Ground state of 15 particles with the inverse-cube repulsion 1/r³ in a hard-walled ball

15 identical classical particles are confined to the ball ρ ≤ 1 in 3 dimensions. Each of the 105 pairs adds v = 1/r³, with r the straight-line distance. Enclose the lowest energy E₀ over all configurations.

Bounds are rounded outwards (lower ones down, upper ones up). Gaps come from the printed bounds.

The tangent in r² at r = 1.46 gives v ≥ 0.8033 − 0.22612r² (rounded outwards). All points lie in a ball of squared radius 1, so Σ_pairs r² ≤ 225, and E₀ ≥ 33.4.

The best of 600 numerical descents (point group D3), with its particles grouped by ρ, and with distances and energies from the unrounded positions:
particles | ρ | nearest r | Σv within
15 | 1 | 0.84 to 0.95 | 60.97
The total, verified and rounded up, gives E₀ ≤ 60.97.

Let K(x, x′) = Σ_m K_m(ρ, ρ′) P_m(cos γ), with Legendre polynomials of the angle γ at the centre. If each K_m is a positive semidefinite form in a few functions of ρ, then Σ_ij K, with i = j included, is a sum of squares. Subtracting it and sharing the one-body terms among the pairs gives E₀ ≥ 105 min [v − 2K(x, x′) + W(x) + W(x′)] with W = −K(x, x)/14. With functions adapted to the trial configuration above, a semidefinite program picks K at sampled positions, and the minimum is then bounded rigorously on small cells that cover all positions. Its dual, the relaxed optimum, is a pair distribution that no configuration need have. The table gives its (uncertified) particle count and mean ρ. Gaps are relative to 15a|v′(a)| = 63.6, with a = 0.891 the median nearest distance.
functions for m = 0, 1, … | relaxed optimum | lower bound | gap | seconds
2 1 1 | 15 at 1 | 44.7 | 26% | 4.4
3 2 1 1 1 | 15 at 1 | 58.62 | 3.7% | 6.3
4 3 2 2 1 1 | 15 at 1 | 60.14 | 1.3% | 7.1
5 3 3 2 2 1 1 1 1 | 15 at 1 | 60.14 | 1.3% | 8.5
5 4 3 3 2 2 2 1 1 1 1 0 1 | 15 at 1 | 60.29 | 1.1% | 9.0

A harmonic costs nothing on a thin shell where its own sum vanishes. On the trial's largest row, the unrounded angles give Σ_ij P_m(cos γ) = 0, 0.05, 0.09, 0.49, 0.01, 21.92, 59.15, 6.26, 1.96, 6.28, 8.99, 17.17 for m = 1 to 12. Of the best kernel's gap of 0.68 (with shares from unrounded values), 33% is the trial's Σ_ij K, led by m = 4 (18%), m = 3 (6%) and m = 2 (6%). Passing from sampled positions to whole cells loses 3%, and the rest is pairs above the minimum.

In all, 60.29 ≤ E₀ ≤ 60.97, a gap of 1.1% against the tangent's 43%.